Euler–Rayleigh sums for a confined well in three dimensions

(a) A particle in three dimensions is kept in r < 1, with ∂ψ/∂n = −ψ at r = 1. It has H = p² − λv, with ħ = 1 and v = 2 − r. Enclose the coupling λ₁ above which it has a negative level with angular momentum ℓ = 2. Also bound the next such coupling λ₂ with the same symmetry.
(b) As in (a), with v = 3 − r.
(c) As in (a), with v = 4 − r.

Bounds are rounded outwards (lower ones down, upper ones up). Gaps and percentages come from the rounded numbers as printed.

(a) Writing ψ = r²Yf(r), with Y a spherical harmonic, makes f a radial function in 7 dimensions, with ∇²f = f″ + 6f′/r and weight r⁶. The wall sets f′(1) = −3f(1). The regular solution of −∇²f = λvf is Σ(−λ)ᵏfₖ, with f₀ = 1, and each rⁿ in vfₖ puts rⁿ⁺²/((n + 2)(n + 7)) into fₖ₊₁. With cₖ = fₖ(1) + fₖ′(1)/3, Σ(−λ)ᵏcₖ is entire of order ½ and equals Π(1 − λ/λⱼ). Newton's identities give sₖ = Σλⱼ⁻ᵏ, and sₖ^(−1/k) < λ₁ < sₖ₋₁/sₖ.

Order 1:
  f₁ = r²/7 − r³/24
  c₁ = 5/21 − 1/12 = 13/84
  s₁ = c₁ = 13/84
so λ₁ ≥ 6.46.

Order 2:
  f₂ = r⁴/126 − 19r⁵/4200 + r⁶/1584
  c₂ = 1/54 − 19/1575 + 1/528 = 6943/831600
  s₂ = c₁s₁ − 2c₂ = 169/7056 − 6943/415800 = 42223/5821200
so λ₁ ≥ 11.74 and λ₁ ≤ 21.34.

Order 3:
  f₃ = r⁶/4158 − 107r⁷/529200 + 401r⁸/7207200 − r⁹/199584
  c₃ = 1/1386 − 107/158760 + 401/1965600 − 1/49896 = 3893/16816800
  s₃ = c₁s₂ − c₂s₁ + 3c₃ = 548899/488980800 − 90259/69854400 + 3893/5605600 = 55613/105945840
so λ₁ ≥ 12.39 and λ₁ ≤ 13.82.

So 12.39 ≤ λ₁ ≤ 13.82, a gap of 11% of λ₁ itself. Numerically (uncertified) λ₁ ≈ 12.544. On the same scale the lower bounds 6.46, 11.74 and 12.39 miss it by 49%, 6.4% and 1.2%, and the upper bounds 21.34 and 13.82 by 70% and 10%.

Removing the first term from s₂, which works best, gives λ₂ ≥ (42223/5821200 − 1/13.82²)^(−1/2) ≥ 22.2, against about 39.9 (uncertified).

(b) Order 1:
  f₁ = 3r²/14 − r³/24
  c₁ = 5/14 − 1/12 = 23/84
  s₁ = c₁ = 23/84
so λ₁ ≥ 3.65.

Order 2:
  f₂ = r⁴/56 − 19r⁵/2800 + r⁶/1584
  c₂ = 1/24 − 19/1050 + 1/528 = 2353/92400
  s₂ = c₁s₁ − 2c₂ = 529/7056 − 2353/46200 = 46649/1940400
so λ₁ ≥ 6.44 and λ₁ ≤ 11.39.

Order 3:
  f₃ = r⁶/1232 − 107r⁷/235200 + 401r⁸/4804800 − r⁹/199584
  c₃ = 3/1232 − 107/70560 + 401/1310400 − 1/49896 = 1093903/908107200
  s₃ = c₁s₂ − c₂s₁ + 3c₃ = 1072927/162993600 − 54119/7761600 + 1093903/302702400 = 1366177/423783360
so λ₁ ≥ 6.769 and λ₁ ≤ 7.458.

So 6.769 ≤ λ₁ ≤ 7.458, a gap of 10% of λ₁ itself. Numerically (uncertified) λ₁ ≈ 6.8355. On the same scale the lower bounds 3.650, 6.440 and 6.769 miss it by 47%, 5.8% and 0.97%, and the upper bounds 11.390 and 7.458 by 67% and 9.1%.

Removing the first term from s₂, which works best, gives λ₂ ≥ (46649/1940400 − 1/7.458²)^(−1/2) ≥ 12.8, against about 23.2 (uncertified).

(c) Order 1:
  f₁ = 2r²/7 − r³/24
  c₁ = 10/21 − 1/12 = 11/28
  s₁ = c₁ = 11/28
so λ₁ ≥ 2.54.

Order 2:
  f₂ = 2r⁴/63 − 19r⁵/2100 + r⁶/1584
  c₂ = 2/27 − 38/1575 + 1/528 = 43111/831600
  s₂ = c₁s₁ − 2c₂ = 121/784 − 43111/415800 = 294871/5821200
so λ₁ ≥ 4.44 and λ₁ ≤ 7.76.

Order 3:
  f₃ = 4r⁶/2079 − 107r⁷/132300 + 401r⁸/3603600 − r⁹/199584
  c₃ = 4/693 − 107/39690 + 401/982800 − 1/49896 = 262147/75675600
  s₃ = c₁s₂ − c₂s₁ + 3c₃ = 294871/14817600 − 43111/2116800 + 262147/25225200 = 701093/70630560
so λ₁ ≥ 4.653 and λ₁ ≤ 5.104.

So 4.653 ≤ λ₁ ≤ 5.104, a gap of 9.6% of λ₁ itself. Numerically (uncertified) λ₁ ≈ 4.6951. On the same scale the lower bounds 2.540, 4.440 and 4.653 miss it by 46%, 5.4% and 0.90%, and the upper bounds 7.760 and 5.104 by 65% and 8.7%.

Removing the first term from s₂, which works best, gives λ₂ ≥ (294871/5821200 − 1/5.104²)^(−1/2) ≥ 9, against about 16.3 (uncertified).